How low can the energy of Be₄ go?

16 nonrelativistic electrons move in the continuum among 4 fixed point nuclei: four of charge 4. All Coulomb terms are included. E is the infimum of the ground-state energy, in hartrees, over all positions of the nuclei at which balls around them don't overlap, of radius 1 bohr for Be. Bound it by hand.

Final and intermediate bounds are rounded outwards (lower ones down, upper ones up) unless marked ≈, with the constant K rounded down. Gaps come from the printed bounds.

1. The united atom. Drop every repulsion, and give a nucleus of charge Z the share Z/16 of the kinetic energy. The Hamiltonian becomes an average of bare atoms of charge 16, whose shells fill as 2, 8, 6:
E ≥ −128·(2 + 8/4 + 6/9) = −1792/3 ≥ −597.4.

2. The nearest nucleus. By Baxter's inequality the whole potential energy is at least −Σ 9/dᵢ, where dᵢ is electron i's distance from the nearest nucleus. The kinetic energy at density ρ is at least K∫ρ^(5/3) (Lieb–Thirring), with K = 2.23 (Frank, Hundertmark, Jex and Nam), and Kρ^(5/3) − Wρ ≥ −cW₊^(5/2) with c = 0.4(0.6/K)^(3/2). Here c ≤ 0.0559. For W = 9/d − 9/0.6, ∫W₊^(5/2) ≤ 4·(5π²/4)·9^(5/2)·√0.6 ≤ 9289, so
E ≥ −0.0559·9289 − 16·9/0.6 ≥ −759.3.

3. Neutral balls. By Lieb and Oxford, Σ 1/rᵢⱼ averages at least the Hartree energy D less 1.68∫ρ^(4/3). Since 1.68ρ^(4/3) ≤ 0.4ρ^(5/3) + 0.84²ρ/0.4, that costs 0.84²·16/0.4 ≤ 28.23 and leaves K = 1.83, with c ≤ 0.0751. Replace D by its tangent at a set of spherical clouds, each of which screens one nucleus to W = Z(1 − r/R)²/r within a radius R that fits in its ball. By Newton's theorem the clouds' mutual energy cancels the nuclear repulsion. Each cloud's own energy is 2Z²/(3R), and ∫W^(5/2) = (2048π/693)Z^(5/2)√R.
Be, with R = 0.97: 2·4²/(3·0.97) + 0.0751·(2048π/693)·4^(5/2)·√0.97 ≤ 32.98
So E ≥ −4·32.98 − 28.23 ≥ −160.2.

4. Separate atoms as the trial state. For this bound, take the filling 1s² 2p², which needn't be the atom's own. Average over determinants and drop exchange. By Newton's theorem each pair repels by at most ⟨1/r⟩ of its later member, so each subshell sees a point charge Z* and can be hydrogenic. Within a nodeless one there is a further factor 1 − C(4n, 2n)/16ⁿ, at most 5/8 for 1s and 0.73 for 2p.
Be 1s²: Z* = 4 − 5/16 = 3.6875, energy −2·3.6875²/2 ≤ −13.59
Be 2p²: Z* = 4 − 2 − 0.5·0.73 = 1.635, energy −2·1.635²/8 ≤ −0.66
Adding the atoms, E ≤ −4·14.25 = −57.

Result: −160.2 ≤ E ≤ −57. Relative to the trial state's total binding, 57, the gaps are 948% (united atom), 1232% (Baxter and Lieb–Thirring) and 181% (neutral balls). Step 1 isn't extensive: for 2 copies of Be₄ the united atom gives −512·(2 + 8/4 + 18/9 + 4/16) = −3200, below step 2's −1518.6.